Spectral gap of wires joined as a square antiprism

The wires are AG, BD, DF, EF, EG, GH of length 2; AB, AC, AH, BC, BH, CD, CE, DE, FG, FH of length 3. The Hamiltonian is −d²/dx², with ψ continuous and outgoing slopes that add up to zero at each vertex, so λ₁ = 0. Bound the gap λ₂. Does an extra wire raise it or lower it?

Bounds are rounded outwards (lower ones down, upper ones up). Percentages and ratios come from the printed bounds.

The closed walk AHFEDFGHBDCEGACBA uses every wire once, so the graph can be cut open into a ring of length 42: λ₂ ≥ π²/441 ≥ 0.0223.

From above, take ψ linear on each wire, with A = −2, B = 4, C = 9, D = 5, E = 0, F = −4, G = −7, H = −8.

wire | ℓ | ∫ψ′² | ∫ψ | ∫ψ²
AB | 3 | 12 | 3 | 12
AC | 3 | 121/3 | 21/2 | 67
AG | 2 | 25/2 | −9 | 134/3
AH | 3 | 12 | −15 | 84
BC | 3 | 25/3 | 39/2 | 133
BD | 2 | 1/2 | 9 | 122/3
BH | 3 | 48 | −6 | 48
CD | 3 | 16/3 | 21 | 151
CE | 3 | 27 | 27/2 | 81
DE | 3 | 25/3 | 15/2 | 25
DF | 2 | 81/2 | 1 | 14
EF | 2 | 8 | −4 | 32/3
EG | 2 | 49/2 | −7 | 98/3
FG | 3 | 3 | −33/2 | 93
FH | 3 | 16/3 | −18 | 112
GH | 2 | 1/2 | −15 | 338/3
all | 42 | 1537/6 | −11/2 | 3184/3

With its mean removed, λ₂ ≤ (1537/6)/(3184/3 − (−11/2)²/42) = 43036/178183 ≤ 0.2416.

On all such functions, ∫ψ′² − 0.24∫ψ² has the diagonal (0.62, 0.62, 0.3733, 0.8667, 0.8667, 0.8667, 1.113, 0.62) and the off-diagonals −0.58 for ℓ = 2 and −0.4533 for ℓ = 3. Of its pivots 0.620, 0.289, −2.09, 1.67, 0.965, 0.311, 0.391, 0.021, one is negative, so these functions' gap exceeds 0.24. The rest of a general ψ vanishes at the vertices, adds its energy without a cross term, and costs at least π²/9. By Cauchy–Schwarz, 1/λ₂ ≤ 1/0.24 + 9/π², so λ₂ ≥ 0.1969. Dividing the wires into equal elements, the same two arguments give:

length | nodes | lower | upper | width/upper | time
1 | 34 | 0.2095 | 0.2141 | 2.1% | 2 ms
1/2 | 76 | 0.2101 | 0.2114 | 0.61% | 4 ms
1/4 | 160 | 0.21033 | 0.21062 | 0.14% | 10 ms
1/8 | 328 | 0.210367 | 0.210438 | 0.034% | 70 ms

On a wire of length ℓ, a solution of energy k² is fixed by its end values, which allows an exact count. The number of levels below k² is Σ⌊kℓ/π⌋ plus the number of negative Gaussian pivots of the vertex matrix with diagonal Σ cot kℓ and off-diagonals −1/sin kℓ.

Here every kℓ is below π, so only the pivots count.

k | pivots, A to H | count
0.45867 | 1.36, 0.592, −5.35, 3.58, 2.12, 0.690, 0.842, 0.00010 | 1
0.45868 | 1.36, 0.592, −5.36, 3.58, 2.12, 0.689, 0.841, −0.00034 | 2

The count alone gives 0.2103781 ≤ λ₂ ≤ 0.2103874, and its lower bound is 9.4 times the first one.

An extra wire adds both a connection and some length. The same count is repeated for four of the 28 pairs of vertices, starting where the trial ψ differs most.

added | ℓ | trial ψ at its vertices | new λ₂ ≥ | new λ₂ ≤ | change of midpoint
CH | 1 | 9, −8 | 0.21889 | 0.21890 | +4.0%
CH | 3 | 9, −8 | 0.21556 | 0.21557 | +2.5%
CH | 8 | 9, −8 | 0.13759 | 0.13760 | −35%
CE | 1 | 9, 0 | 0.20899 | 0.20900 | −0.66%
CE | 3 | 9, 0 | 0.19552 | 0.19553 | −7.1%
CE | 8 | 9, 0 | 0.12090 | 0.12091 | −43%
AG | 1 | −2, −7 | 0.20734 | 0.20735 | −1.4%
AG | 3 | −2, −7 | 0.19562 | 0.19563 | −7.0%
AG | 8 | −2, −7 | 0.11948 | 0.11949 | −43%
AE | 1 | −2, 0 | 0.21057 | 0.21058 | +0.09%
AE | 3 | −2, 0 | 0.21017 | 0.21018 | −0.1%
AE | 8 | −2, 0 | 0.13889 | 0.13890 | −34%

Among these, the largest rise is 4.0%, for CH of length 1, and the largest fall is 43%, for AG of length 8.